Certifying the spin gap of tropolone in the Pariser–Parr–Pople model

The molecule is C₇H₆O₂, with the SMILES O=C1C=CC=CC=C1O. Its nine heavy atoms, numbered in that order, have one π orbital each, and the nine bonds are 1–2–…–9 and 2–8. The Hamiltonian is H = −t Σ hᵢⱼ + Σ εᵢnᵢ + U Σ nᵢ↑nᵢ↓ + Σ Vᵢⱼ(nᵢ − zᵢ)(nⱼ − zⱼ), where hᵢⱼ = Σσ (c†ᵢσ cⱼσ + h.c.) hops along a bond. Here t = 2.4 eV and U = 11.26 eV. The site energy εᵢ is −4 eV on oxygen 1, −12 eV on oxygen 9, and 0 elsewhere. The core charge zᵢ is 2 on atom 9, and 1 elsewhere. The geometry is idealized as flat, with bonds of 1.4 Å, regular rings and radial bonds from the rings. The last sum has each pair of atoms once. At r Å apart, Vᵢⱼ is Ohno's form U/√(1 + (Ur/14.4)²) rounded to 0.01 eV, which at the shortest distances gives 7.59 eV at 1.40 Å, 5.35 eV at 2.37 Å and 5.09 eV at 2.523 Å.

For 10 π electrons in this finite lattice model, E(S) is the lowest energy with total spin S. Which spin lies lowest, and by how much?

Bounds are rounded outwards (lower ones down, upper ones up). Gaps and percentages come from the rounded numbers.

The Hückel levels are −12.5003, −5.7424, −4.2427, −2.9002, −2.1349, 1.1878, 1.3725, 4.3388 and 4.6214 eV, so 10 free electrons close a shell below a gap of 3.3227 eV. Atom by atom, the frontier orbitals are (0.48, −0.37, −0.38, 0.04, 0.41, 0.33, −0.12, −0.43, 0.11) at −2.1349 eV and (0.02, −0.05, 0.52, −0.21, −0.42, 0.42, 0.22, −0.52, 0.10) at 1.1878 eV. The table has the first four of the five possible spins.

S | multiplets | free electrons | E(S) ≤ (Lanczos vector)
0 | 5,292 | −55.04 | −35.921
1 | 7,560 | −51.72 | −34.164
2 | 2,700 | −47.45 | −30.737
3 | 315 | −38.86 | −25.008

The trial states suggest Δ = E(1) − E(0) ≈ 1.757 eV, but a positive lower bound on Δ needs a lower bound on E(1) above −35.921 eV. We minimize ⟨H⟩ over moments for which ⟨A†B⟩ is a positive semidefinite matrix, and verify the dual solution in interval arithmetic. The sector enters as ⟨A†Z⟩ = 0 for Z = Σnᵢ − 10 and the total Sᶻ − S and S⁺, which annihilate a multiplet's top state. Rung 0 draws A and B from 1, cᵢσ, nᵢ, nᵢ↑nᵢ↓, cᵢ↑cᵢ↓ and the spins Sᵢ, and each later rung adds a family, all together with adjoints, spin-rotated images and i ↔ j.

rung | added | moments | seconds | E(0) ≥ | E(1) ≥ | Δ ≥ | Δ ≤
0 | – | 270 and 495 | 0.4 | −42.259 | −40.117 | −4.196 | 8.095
1 | nᵢ↓cᵢ↑ on the 9 atoms | 378 and 711 | 0.5 | −39.448 | −37.627 | −1.706 | 5.284
2 | c†ᵢσ cⱼσ′ and cᵢσ cⱼσ′ on the 9 bonds | 813 and 1879 | 5.8 | −37.135 | −35.396 | 0.525 | 2.971
3 | Sᶻᵢcⱼ↑ + S⁻ᵢcⱼ↓ on the 9 bonds | 1165 and 2583 | 12 | −36.909 | −35.160 | 0.761 | 2.745
4 | nᵢcⱼ↑ on the 9 bonds | 1728 and 3731 | 30 | −36.553 | −34.928 | 0.993 | 2.389

Rung 2 is the first to prove Δ > 0, and the last bracket is 79% as wide as the expected gap. For the other spins, rung 1 without the condition on S⁺ gives E(S) ≥ −33.861 eV for all S ≥ 2. So the ground state is a singlet, and these bounds put every other spin at least 0.993 eV higher. The differences of each rung's two lower bounds, 1.821, 1.739, 1.749 and 1.625 eV from rung 1 on, are only estimates. At rung 2, a rotation-invariant mixture with only ⟨S²⟩ ≥ 2 has 813 moments and gives E(1) ≥ −36.839 eV, a loss of 1.443 eV. Keeping Sᶻ = 1 but dropping the condition on S⁺ gives −35.408 eV, a loss of 0.012 eV.

Some uncertified moments at rung 4, beside the trial states', are:

moment | S = 0, optimum | S = 0, trial | S = 1, optimum | S = 1, trial
⟨Sᶻ₁⟩ | 0.000 | 0.000 | 0.193 | 0.182
⟨Sᶻ₂⟩ | 0.000 | 0.000 | 0.031 | −0.020
⟨Sᶻ₃⟩ | 0.000 | 0.000 | 0.184 | 0.256
⟨Sᶻ₄⟩ | 0.000 | 0.000 | 0.039 | −0.054
⟨Sᶻ₅⟩ | 0.000 | 0.000 | 0.140 | 0.195
⟨Sᶻ₆⟩ | 0.000 | 0.000 | 0.096 | 0.080
⟨Sᶻ₇⟩ | 0.000 | 0.000 | 0.079 | 0.031
⟨Sᶻ₈⟩ | 0.000 | 0.000 | 0.159 | 0.235
⟨h₁₂⟩ | 1.291 | 1.343 | 1.212 | 1.355
⟨h₂₃⟩ | 0.962 | 0.899 | 0.904 | 0.750
⟨h₂₈⟩ | 0.868 | 0.795 | 0.894 | 0.886
⟨h₃₄⟩ | 1.374 | 1.447 | 1.136 | 1.143
⟨h₄₅⟩ | 1.117 | 1.064 | 1.210 | 1.337
⟨h₅₆⟩ | 1.313 | 1.380 | 0.975 | 0.729
⟨h₆₇⟩ | 1.157 | 1.107 | 1.290 | 1.546
⟨h₇₈⟩ | 1.253 | 1.309 | 0.943 | 0.750
electrons per orbital at −2.9002 | 1.929 | 1.936 | 1.866 | 1.896
electrons per orbital at −2.1349 | 1.771 | 1.785 | 1.198 | 1.104
electrons per orbital at 1.1878 | 0.198 | 0.153 | 0.725 | 0.990
electrons per orbital at 1.3725 | 0.199 | 0.187 | 0.373 | 0.120